Band bottom of a rhombohedral array of quantum dots with space group R3̄m

A particle in the infinite continuum has H = −∇²/(4π²) + V. The cell is spanned by two unit vectors 120° apart and a perpendicular one of length 2, with extra translations (2/3, 1/3, 1/3) and (1/3, 2/3, 2/3). With centres in fractional coordinates, V = −0.8 in balls of radius 0.26 centred at (0, 0, 13/60) and (0, 0, 47/60); and V = 0 elsewhere. Bound its least energy E₀.

Bounds are rounded outwards (lower ones down, upper ones up), and each term in a sum's upper bound is rounded up. Percentage widths come from the printed numbers.

The balls fill f = 6×(4π/3)×0.26³/(2×√3/2) ≈ 0.255035 of the cell. So ⟨V⟩ ≈ −0.20403, its variance is σ² ≈ 0.1216, and −0.8 ≤ E₀ ≤ −0.2040. Wave vectors are listed in the reciprocal basis, so exp(2πi G·r) is periodic for integers G = (h, j, l) with j + l − h divisible by 3, and |G|² = (4/3)[h² + hj + j² + 0.1875l²]. The ground state is periodic, and every wave but the constant has kinetic energy t = |G|² ≥ 19/12. Temple's bound is ⟨V⟩ − σ²/(19/12 − 0.8 − ⟨V⟩) ≥ −0.328. Capping all those t at 19/12 lowers H to 19/12 + V minus 19/12 times the projector on the constant. So E is a lower bound if 19/12 + V − E is positive, with harmonic mean at least 19/12. At E = −0.2986 that mean is 1/(0.255035/(19/12 − 0.5014) + 0.744965/(19/12 + 0.2986)) ≈ 1.58335.

The Fourier coefficients are V(G) = V f F S, where F = 3(sin x − x cos x)/x³ at x = 2π|G| × radius, and S is the mean of exp(−2πi G·r) over the centres. Let w sum |V(G)|² over a set of equivalent G, so that by Parseval the w total σ². Off the constant, H ≥ t − 0.8, so by the Schur complement any E below 47/60 with Σ w/(t − 0.8 − E) ≤ ⟨V⟩ − E is a lower bound. Try E = −0.2531, with F and w calculated from unrounded values:

G | count | t | x | F | S | w | w/(t − 0.5469) ≤
(1, 0, 1) | 6 | 19/12 | 2.06 | 0.636 | 0.208 | 0.00437 | 0.00422
(0, 0, 3) | 2 | 2.25 | 2.45 | 0.515 | −0.588 | 0.007626 | 0.00448
(0, 1, 2) | 6 | 7/3 | 2.50 | 0.501 | −0.914 | 0.05230 | 0.02928
(1, 1, 0) | 6 | 4 | 3.27 | 0.268 | 1 | 0.01794 | 0.00520
(1, 0, 4) | 6 | 16/3 | 3.77 | 0.137 | 0.669 | 0.002105 | 0.00044
(0, 2, 1) | 6 | 67/12 | 3.86 | 0.117 | 0.208 | 0.000148 | 0.00003
(1, 1, 3) | 12 | 6.25 | 4.08 | 0.070 | −0.588 | 0.000848 | 0.00015
(2, 0, 2) | 6 | 19/3 | 4.11 | 0.065 | −0.914 | 0.000875 | 0.00016

The remaining 0.03539, or 29% of σ², has t ≥ 91/12 and adds at most 0.00503. The total, 0.04899, is under ⟨V⟩ − E ≥ 0.04907, so E₀ ≥ −0.2531, which beats −0.2986.

In real space, cut out a ball of radius 0.305 around each dot, with a free (Neumann) wall, which can only lower the energy. These don't overlap, and H ≥ 0 between them. At E = −0.5088 the radial solution sin(qr)/r has q ≈ 3.391, no node, and u′/u ≈ −1.052 at r = 0.26. The outer solution, with decay rate 4.482 and no slope at the wall, has the lower value −1.053 there. Joined, they make a positive u with Hu ≥ Eu, so E₀ ≥ −0.5088, which is no better than −0.2531.

Now keep all waves below t = Λ, and write [g] for a function's matrix in them. Schur's bound subtracts ([V²] − [V]²)/(Λ − 0.8 − E) from [V]. Capping the kinetic energy at Λ replaces [V] by [1/(Λ + V − E)]⁻¹ − Λ + E, since a positive g is at least [1/g]⁻¹. Either way, E is a lower bound if t plus that matrix has no eigenvalue below E.

waves | Λ | Ritz (upper) | Schur | capped | width/(⟨V⟩ − E₀) | time
1 | 19/12 | −0.204 | −0.315 | −0.299 | 242% | 4 ms
15 | 4 | −0.234 | −0.256 | −0.253 | 48% | 6 ms
51 | 91/12 | −0.2418 | −0.2474 | −0.2472 | 14% | 13 ms
155 | 16 | −0.2428 | −0.2446 | −0.2446 | 4.6% | 46 ms
391 | 30.25 | −0.24315 | −0.24385 | −0.24384 | 1.8% | 0.3 s
999 | 667/12 | −0.24331 | −0.24358 | −0.24358 | 0.69% | 3.0 s

So −0.24358 ≤ E₀ ≤ −0.24331. The table's percentages take ⟨V⟩ − E₀ as 0.03928. From 155 waves on, the width falls about as Λ^−1.5. The Ritz state has kinetic energy 0.043, and 36% of its weight in the balls, which fill 26%.

Second-order perturbation theory has Σw/t ≈ 0.00276 + 0.00339 + 0.02241 + 0.00449 + 0.00039 + 0.00003 + 0.00014 + 0.00014, plus at most 0.00467. Its energy, in [−0.2425, −0.2377], is provably too high.

At other strengths:

V scaled by | ⟨V⟩ | capped, one wave | E₀ from 391 waves
−1 | 0.2040 | 0.1442 | [0.17255, 0.17307]
0.25 | −0.0510 | −0.0562 | [−0.05330, −0.05325]
1 | −0.2040 | −0.2986 | [−0.24384, −0.24315]
4 | −0.8161 | −2.2032 | [−1.554, −1.542]